Second-order bounds on the dipole moment μ_z of imidazo[1,2-a]pyridine

Imidazo[1,2-a]pyridine, C₇H₆N₂, has the SMILES c1ccn2ccnc2c1, whose order numbers its heavy atoms. It is held planar, with these (y, z) in Å: C1 (−0.91, −1.91), C2 (0.52, −1.95), C3 (1.24, −0.79), N4 (0.58, 0.42), C5 (1.05, 1.72), C6 (−0.08, 2.51), N7 (−1.23, 1.77), C8 (−0.83, 0.50), C9 (−1.57, −0.70). Hydrogens lie on the outer bisectors, with C–H = 1.09 Å. Ĥ is the Coulomb Hamiltonian of 8 of its 10 valence π electrons (54 electrons in all are frozen) in 8 orbitals: π₂² π₃² π₄² π₅² of Hartree–Fock (RHF) in 6-31G, and the 4 virtual π combinations closest to the STO-3G space. Its rounded integrals define a finite-basis problem, not the continuum one. Energies are in Eh, with totals counted from E(RHF) = −377.285 Eh. The Fock levels are π₂ −0.471, π₃ −0.442 (26% on C9), π₄ −0.333 (26% on C6), π₅ −0.287 (27% on C5), π₆ 0.175 (25% each on C3 and C9), π₇ 0.220 (25% each on C2 and C8), π₈ 0.332 (38% on C6) and π₉ 0.418 (22% on C9). Percentages are uncertified weights of orbitals on atoms and, below, of vectors in excitations i → a of the RHF determinant (only the largest are listed).

ψ is the lowest of 1764 ¹A′ states (in Cs), and A is the dipole moment μ_z, Σqz over all charges q, about the centre of nuclear charge (in D). Operators are projected on these states. Enclose ⟨A⟩ in ψ with a width quadratic in the error of the trial states φ: the normalized Møller–Plesset wavefunctions through a given order. A sharp floor under the second level may be used. Bounds are rounded outwards. Widths are taken from the printed bounds; other table entries, intermediate steps and diagnostics use unrounded values.

As exceptions, shares of the width and ratios quoted in the text come from the printed numbers. The bound s on the sine of φ's angle to ψ is rounded up.

The one-electron matrix of A has the rounded eigenvalues −10.9, −7.6, −6.2, −1.6, 3.5, 4.4, 9.7, 10.1, and the frozen electrons add −2.1. Filling the unrounded ones from either end with 4 pairs gives A₋ = −55 ≤ A ≤ A₊ = 54. The second ¹A′ level (26% π₅ → π₇), rounded down, is β = 0.152. A verified Cholesky factorization of Ĥ − β plus a rank-one term proves that only ψ lies below it (this step needs the whole matrix, and is not timed below). Let E and a be the means in φ, r = (Ĥ − E)φ, σ = ‖r‖ and f = (A − a)φ. By Temple and Eckart, the sine of φ's angle to ψ is at most s = σ/√(σ² + (β − E)²).

For x ⊥ φ, subtracting [Ĥ, |x⟩⟨φ| − |φ⟩⟨x|] from A leaves ⟨A⟩ unchanged since ψ is an eigenstate (the hypervirial theorem). In φ, the mean becomes a′ = a − 2⟨r, x⟩ and the spread ρ = ‖f − Kx‖, where K is Ĥ − E projected off φ. Splitting ψ along and across φ then puts ⟨A⟩ between a′ ∓ 2sρ + s²(A∓ − a′ ∓ 2σ‖x‖), and solving Kx ≈ f removes the term linear in s.

Order 6 has E = −0.0868 and σ = 0.006028, so s = 0.006028/√(0.006028² + 0.2388²) ≈ 0.0253. It has a = −2.3410, ‖f‖ = 7.537 and ⟨r, f⟩ = −0.00271. On f, K has mean 0.39331 and root mean square 0.40411, so the best multiple is x = (0.39331/0.40411²) f = 2.41 f, with ρ = 7.537×√(1 − (0.39331/0.40411)²) ≈ 1.73. With x minimizing ρ among m vectors f, Kf, …:
m | ms | ρ | ‖x‖ | a′ | 2sρ | lower | upper
0 | – | 7.54 | 0 | −2.3410 | 0.380 | −2.76 | −1.92
1 | 9 | 1.73 | 18.2 | −2.3279 | 0.0874 | −2.45 | −2.20
2 | 22 | 0.701 | 19.6 | −2.3241 | 0.0354 | −2.40 | −2.25
4 | 38 | 0.257 | 20.0 | −2.3218 | 0.0130 | −2.369 | −2.272
8 | 60 | 0.0331 | 20.1 | −2.3211 | 0.00167 | −2.357 | −2.283
16 | 90 | 0.000591 | 20.1 | −2.3211 | 2.98×10⁻⁵ | −2.355 | −2.284

At m = 8 the bounds are −2.3211 − 0.00167 − 0.000637×(52.7 + 0.24) and −2.3211 + 0.00167 + 0.000637×(56.3 + 0.24). The two terms in ρ are then 4.5% of the width, against 90% at m = 0. The last x is 29% π₅ → π₆, 25% π₅ → π₇ and 14% π₄ → π₇, and its largest contributions to a′ − a are −0.0025 (π₅ → π₇), 0.0020 (π₄ → π₇) and 0.0014 (π₅ → π₆).

Diagonalization gives −2.3210, from which these errors are counted. Each row uses the first m within 15% of its best width, and the last column divides its width by 0.247, the distance from RHF's −2.568 to the uncertified true −2.321 (A₋ or A₊ marks a bound no better than that):
φ | dimension | σ | s | error of a | of the last a′ | width at m = 0 | m used | lower | upper | relative width
RHF | 1 | 0.263 | 0.866 | −0.25 | 0.12 | 110 | 0 | A₋ | A₊ | 440
order 1 | 153 | 0.110 | 0.445 | −0.23 | 0.0071 | 37 | 2 | −15 | 11 | 110
order 2 | 1195 | 0.0587 | 0.244 | −0.17 | 0.00078 | 15 | 2 | −6.2 | 1.7 | 32
order 3 | 1747 | 0.0331 | 0.138 | −0.12 | 0.00016 | 6.4 | 4 | −3.5 | −1.1 | 9.7
order 4 | 1764 | 0.0188 | 0.0788 | −0.070 | −4.6×10⁻⁵ | 3.2 | 4 | −2.71 | −1.92 | 3.2
order 6 | 1764 | 0.00603 | 0.0253 | −0.020 | −3.8×10⁻⁵ | 0.84 | 8 | −2.357 | −2.283 | 0.30
order 8 | 1764 | 0.00183 | 0.00766 | −0.0038 | −6.0×10⁻⁶ | 0.25 | 8 | −2.3246 | −2.3173 | 0.030

For RHF the commutator gains less than 15%. From order 1 to order 8, s falls 58-fold, the plain width 150-fold and the corrected one 3600-fold. The RHF value, −2.56756, is first excluded by order 6, and order 8 proves that correlation in this space raises ⟨A⟩ by 0.2429 to 0.2503 D. ⟨A⟩ is negative, as order 3 is the first to prove. Of the uncertified shift, 0.247, changes of occupation (chiefly π₄ −0.062, π₅ −0.085, π₆ +0.089, π₇ +0.067 and π₈ +0.045) supply 0.271. The other −0.024 is off-diagonal, A_pq times the density matrix, with its largest terms from π₅–π₇ (2×3.23×0.0348 ≈ 0.22), π₄–π₆ (2×2.47×(−0.0334) ≈ −0.16) and π₅–π₆ (2×3.22×0.0204 ≈ 0.13).